Delsarte–Yudin bounds for 28 pure states on ℂP⁵ with the Yukawa repulsion exp(−1.5r)/r

N = 28 pure states of a system with 6 levels act as classical particles. Unit vectors x and y have the distance r = √(1 − |⟨x,y⟩|²). The energy E sums exp(−1.5r)/r over all 378 pairs, and E₀ is its minimum.

Bounds are rounded outwards (lower ones down, upper ones up). Gaps come from the printed bounds.

Write exp(−1.5r)/r as f(t), with t = |⟨x,y⟩|². The zonal polynomials of ℂP⁵ are P₁ = (6t − 1)/5, P₂ = (28t² − 14t + 1)/15, P₃ = (120t³ − 108t² + 24t − 1)/35, P₄ = (495t⁴ − 660t³ + 270t² − 36t + 1)/70, … By the addition theorem, each structure factor S_k = 1 + (1/14) Σ_pairs P_k(t) is a sum of squares. For h = Σ c_k P_k,
E = 392 c₀ − 14 h(1) + Σ_pairs (f − h) + 14 Σ_(k≥1) c_k S_k,
so E₀ ≥ 392 c₀ − 14 h(1) if h ≤ f and c₁, c₂, … ≥ 0.

Where should h touch f? The uniform moments are ⟨t^j⟩ = 1/6, 1/21, … If S₁ to S_m vanished, a particle's 27 partners would have Σ t^j = 28⟨t^j⟩ − 1 = 11/3, 1/3, … up to j = m. Rule m, the Gauss or Radau quadrature for these sums, puts w partners at each root t of a polynomial. As f's derivatives are nonnegative, its Hermite interpolant there is an h ≤ f. Each has c_k ≥ 0, and proves E₀ ≥ 14 Σ w f. The last column is the rule's own 1 + Σ w P_(m+1)(t), which no real configuration can make negative. All entries are calculated from the unrounded t and w.
m | polynomial | t (w) | f(t) | lower bound | S_(m+1)
1 | 81t − 11 | 0.136 (27) | 0.2667 | 100.8301 | 0.31
At m = 2 the rule needs w = −13 at t = 0. Rule 1 has S₃ = 1.4, S₄ = 0.85, S₅ = 1.0, S₆ = 1.0, S₇ = 0.97, and nothing negative up to k = 12, so by duality those degrees add nothing.

The tangent at t = 0.14 is, to 6 decimals,
h = 0.268305 + 0.372982(t − 0.14)
= 0.216087 + 0.372982t
= 0.278251 + 0.310818 P₁.
Here f − h = (t − 0.14)² f⁽²⁾(ξ)/2 ≥ 0, h(1) = 0.589069 and E₀ ≥ 100.827.

The best of 1000 numerical descents has, numerically, 10 kinds of site, with t from 0.099 to 0.171. Its verified energy gives 100.8301 ≤ E₀ ≤ 100.8725. Random positions average 109.959, so the correlation energy (the amount that the upper bound saves) is 9.087. Relative to the correlation energy, the gap is 0.47% at degree 1.

Of the remaining gap of 0.0424, Σ (f − h) supplies 96.3% (all shares are uncertified, and from unrounded values). Here the trial's pairs are assigned to the relaxed optimum's nearest shell in t:
r | partners, relaxed | partners, trial | share of gap
0.930 | 27.0 | 27 | 96.3%
The S_k supply 3.7%. Forbidding P_k at degree 1 adds the last column to the relative gap. A 0 means zero within the solvers' tolerance.
k | c_k | relaxed S_k | trial S_k | share of gap | loss
1 | 0.308 | 0 | 0.00036 | 3.7% | 181%

No slack term can exceed the gap, so a ground state has every r ≥ 0.76 (by interval bounds on the last f − h; the trial's least is 0.911) and S₁ ≤ 0.0424/(14c₁) ≤ 0.0099.